A strict-correlation bound on the ground state of four electrons hopping on 6 sites of a triangular lattice

A finite lattice model has four spin-½ electrons, at most two per site. Along two unit vectors at 60°, the sites are A (1,0), B (2,0), C (2,1), D (0,2), E (1,2), F (0,3):

  A B
     C
  D E
   F

The Coulomb pair energy 100/r is rounded to w = 100, 58, 50, 38 at squared distances r² = 1, 3, 4, 7. A pair on one site has w = 150. A trap 30r² around E gives the rounded site energies v = A 120, B 90, C 30, D 30, E 0, F 30. With n_i counting the particles on site i, the Hamiltonian is Ĥ = T + Σ v_i n_i + W, where W is the total repulsion and T hops with amplitude −t = −5 along the bonds AB, BC, CE, DE, DF, EF. E₀ is its lowest eigenvalue.

Bounds are rounded outwards (lower ones down, upper ones up). Gaps come from the printed numbers.

The pair energies are
    A   B   C   D   E   F
A 150 100  58  58  50  38
B     150 100  50  58  38
C         150  58 100  50
D             150 100 100
E                 150 100
F                     150

Upper bounds. Without hopping, the best configuration (list of occupied sites) is ACDF, with repulsion 58 + 58 + 38 + 58 + 50 + 100 = 362 and site energy 210, so E₀ ≤ 572. A trial vector from diagonalizing 225 states of least |S_z| gives E₀ ≤ 559.50, with ⟨n⟩ = A 0.69, B 0.28, C 1.01, D 0.69, E 0.28, F 1.04 (rounding makes them total 3.99). Gaps are relative to the 12.50 that hopping gains.

Lower bounds. For any potential u, Ĥ = (T + Σ (v_i + u_i) n_i) + (W − Σ u_i n_i). The first part describes free fermions, and is at least the sum of its lowest filled levels, which are rounded down here. The second is classical, and is at least its minimum over the 90 configurations.
1. Take u = 0. The filled levels sum to −2·2.59 + 2·26.45 = 47.72. The classical minimum is 362, at ACDF. So E₀ ≥ 409.72 (gap 1198%).
2. Take u = −v, which leaves bare hopping. The filled levels sum to −2·11.15 − 2·6.81 = −35.92. The classical minimum is 362 + 210 = 572, at ACDF. So E₀ ≥ 536.08 (gap 187%).
3. Take the mean field of the trial occupations, Σ_{j≠i} w_ij ⟨n_j⟩ + 75⟨n_i⟩, rounded and shifted: u = (0, 49, 32, 64, 114, 30). The filled levels sum to 2·58.59 + 2·61.30 = 239.78. The classical minimum is 516 − 341 = 175, at BDEE. So E₀ ≥ 414.78 (gap 1158%).
4. Maximize over u, which is Kohn–Sham theory with the strictly correlated functional, and round: u = (0, 35, 89, 93, 128, 89). The filled levels sum to 2·111.45 + 2·114.82 = 452.54. The classical minimum is 396 − 306 = 90, at ACEF (tied with BCDF). So E₀ ≥ 542.54 (gap 136%).

Before u is rounded, mixtures of the free ground states and of the classical minima share one density, A 0.43, B 0.57, C 1.00, D 0.57, E 0.43, F 1.00 (uncertified). The determinant of the filled levels is itself a trial state, with energy at most 597.6, which is worse than not hopping at all. The gap of 16.96 has two sources: the trial vector lies 11.02 above step 4's sum of levels and 5.94 above its classical minimum. Eight of the vector's likeliest configurations are
configuration | repulsion W | Σu | W − Σu above its minimum | probability
ACDF | 58 + 58 + 38 + 58 + 50 + 100 = 362 | 271 | 1 | 0.401
BCDF | 100 + 50 + 38 + 58 + 50 + 100 = 396 | 306 | 0 | 0.208
ACEF | 58 + 50 + 38 + 100 + 50 + 100 = 396 | 306 | 0 | 0.195
ACFF | 58 + 38 + 38 + 50 + 50 + 150 = 384 | 267 | 27 | 0.060
BCEF | 100 + 58 + 38 + 100 + 50 + 100 = 446 | 341 | 15 | 0.031
CCDF | 150 + 58 + 50 + 58 + 50 + 100 = 466 | 360 | 16 | 0.025
ACDE | 58 + 58 + 50 + 58 + 100 + 100 = 424 | 310 | 24 | 0.023
BCFF | 100 + 38 + 38 + 50 + 50 + 150 = 426 | 302 | 34 | 0.017

Changing the hopping, with u optimized anew and each gap relative to that hopping's gain:
t | E₀ ≥, with u = 0 | E₀ ≥, best u | E₀ ≤ | gap
2 | 417.6 | 562.29 | 569.40 | 273%
5 | 409.7 | 542.54 | 559.50 | 136%
20 | 342.8 | 441.93 | 476.69 | 36%
50 | 161.5 | 236.03 | 275.87 | 13%
200 | −884.8 | −829.03 | −788.48 | 3.0%